The transverse-field Ising model on a polyhedron of 10 triangles and 4 quadrilaterals, at Γ = 1.5

With Pauli matrices on 11 sites, H = C − Γ Σ Xᵢ and C = Σ J ZᵢZⱼ over 23 bonds:
J = 1 on the path 1–2–…–11, 1–4, 1–6, 2–7, 3–7, 3–8, 3–10, 4–6, 4–10, 5–11, 6–9, 7–9, 8–10, 9–11
Bound the lowest energy E₀.

Bounds are rounded outwards (lower ones down, upper ones up), and the values g(b) are rounded down before they are summed. Errors come from the printed bounds.

C is least, −13, in 2 configurations, such as {1,3,5,7,9,10} down, which frustrates 3–7, 3–10, 4–6, 7–9, 9–10. So −13 − 11×1.5 = −29.5 ≤ E₀ ≤ −16.5, the energy with every X = 1. Give each site half of its bonds' energy, of size at most ½Σ|J|. Xᵢ anticommutes with that, so E₀ ≥ −4×√(1.5² + 1.5²) − √(1.5² + 2²) − 6×√(1.5² + 2.5²) ≥ −28.479. That ignores frustration. Sharing out only 0.5C, and bounding the rest by C's minimum, E₀ ≥ −0.5×13 − 4×√(1.5² + 0.75²) − √(1.5² + 1²) − 6×√(1.5² + 1.25²) ≥ −26.727.

No off-diagonal element is positive, so E₀ ≥ min Hψ/ψ over configurations, for any ψ > 0 (Barta). Take ψ = r^(C/2) with r = 0.789. If flipping site i raises C by 2bᵢ, then Hψ/ψ = Σ g(bᵢ) with g(b) = −b/2 − 1.5×0.789ᵇ, which is at least −2.959 at b = 5, −2.582 at 4, −2.237 at 3, −1.934 at 2, −1.684 at 1, −1.5 at 0, −1.402 at −1, −1.41 at −2, −1.554 at −3, −1.871 at −4, −2.406 at −5. The worst configuration at each value of C:
C | configurations | down spins of the worst | Hψ/ψ
−13 | 2 | {1,3,5,7,9,10} | g(4) + 6g(3) + 4g(1) ≥ −22.74
−11 | 8 | {1,3,5,7,9} | 6g(3) + g(2) + 3g(1) + g(−1) ≥ −21.81
−9 | 32 | {1,3,5,9} | 2g(5) + 2g(3) + 4g(1) + g(0) + 2g(−1) ≥ −21.432
−7 | 140 | {1,3,4,5,7,9,10} | g(5) + g(4) + 2g(3) + 4g(1) + 2g(−1) + g(−3) ≥ −21.109
−5 | 278 | {1,3,5,7,8,9,10} | 6g(3) + 4g(−1) + g(−4) ≥ −20.901
−3 | 284 | {1,3,9} | 2g(5) + g(3) + g(1) + g(0) + 5g(−1) + g(−3) ≥ −19.903
−1 | 298 | {2,4,8} | g(5) + g(4) + g(3) + 2g(1) + 3g(−1) + 3g(−3) ≥ −20.014
1 | 368 | {1,3,5} | g(5) + 2g(3) + 2g(1) + 2g(−1) + g(−2) + 2g(−3) + g(−5) ≥ −20.529
3 | 270 | {1,3…7,9,10} | g(4) + 2g(3) + 6g(−1) + 2g(−5) ≥ −20.28
5 | 144 | {2,4,5} | 2g(3) + 2g(1) + 3g(−1) + 2g(−3) + g(−4) + g(−5) ≥ −19.433
7 | 110 | {2,4} | g(5) + g(3) + g(1) + 2g(−1) + 4g(−3) + g(−4) + g(−5) ≥ −20.177
9 | 60 | {2,8} | g(4) + g(3) + 3g(−1) + 4g(−3) + 2g(−5) ≥ −20.053
11 | 26 | {1,5} | 2g(3) + 4g(−1) + g(−4) + 4g(−5) ≥ −21.577
13 | 12 | {4} | g(5) + 2g(−1) + 5g(−3) + g(−4) + 2g(−5) ≥ −20.216
15 | 6 | {8} | g(4) + 8g(−3) + 2g(−5) ≥ −19.826
17 | 8 | {1} | g(3) + g(−1) + 4g(−3) + g(−4) + 4g(−5) ≥ −21.35
23 | 2 | {} | 4g(−3) + g(−4) + 6g(−5) ≥ −22.523
So Barta's bound is E₀ ≥ −22.74.

The eigenvector certifies −19.65919 ≤ E₀ ≤ −19.65918. It has mean X ≈ 0.80, and weight ≈ 0.089 on the 2 minima of C. Optimized Barta and Rayleigh bounds, with sizes counted after symmetry, and errors from that upper end relative to the 3.15918 that it gains below −16.5:
  log ψ ∝ C (1 parameter): −22.717 (96.8%) and −19.425 (7.4%)
  a weight per bond (8 parameters): −21.201 (49%) and −19.489 (5.4%)
  + ZᵢZⱼ at distance 2 (17 parameters): −20.111 (14%) and −19.639 (0.64%)
  + all ZᵢZⱼ (20 parameters): −19.992 (11%) and −19.6514 (0.25%)
  + any function of each bᵢ (30 parameters, 0.1 s): −19.861 (6.4%) and −19.6544 (0.15%)
Minimizing ⟨H⟩ subject only to ⟨O†O⟩ ≥ 0 needs no enumeration. It gives −20.138 (15%; 65 moments) with O spanned by 1 and single Paulis, −20.138 (15%; 171 moments) with bond ZZ too and −19.702 (1.4%; 1243 moments, 1 s) with all bond strings.

The two simple lower bounds at other fields, each retuned, with wC shared out among the sites and the rest bounded by C's minimum:
Γ | w | anticommutation ≥ | r | Barta ≥ | E₀ ≤
0.25 | 0.1 | −15.31 | 0.556 | −13.84 | −13.19
1 | 0.3 | −22.16 | 0.735 | −18.62 | −15.93
3 | 0.95 | −40.45 | 0.8688 | −36.94 | −34.65
10 | 1 | −112.50 | 0.9535 | −111.42 | −110.54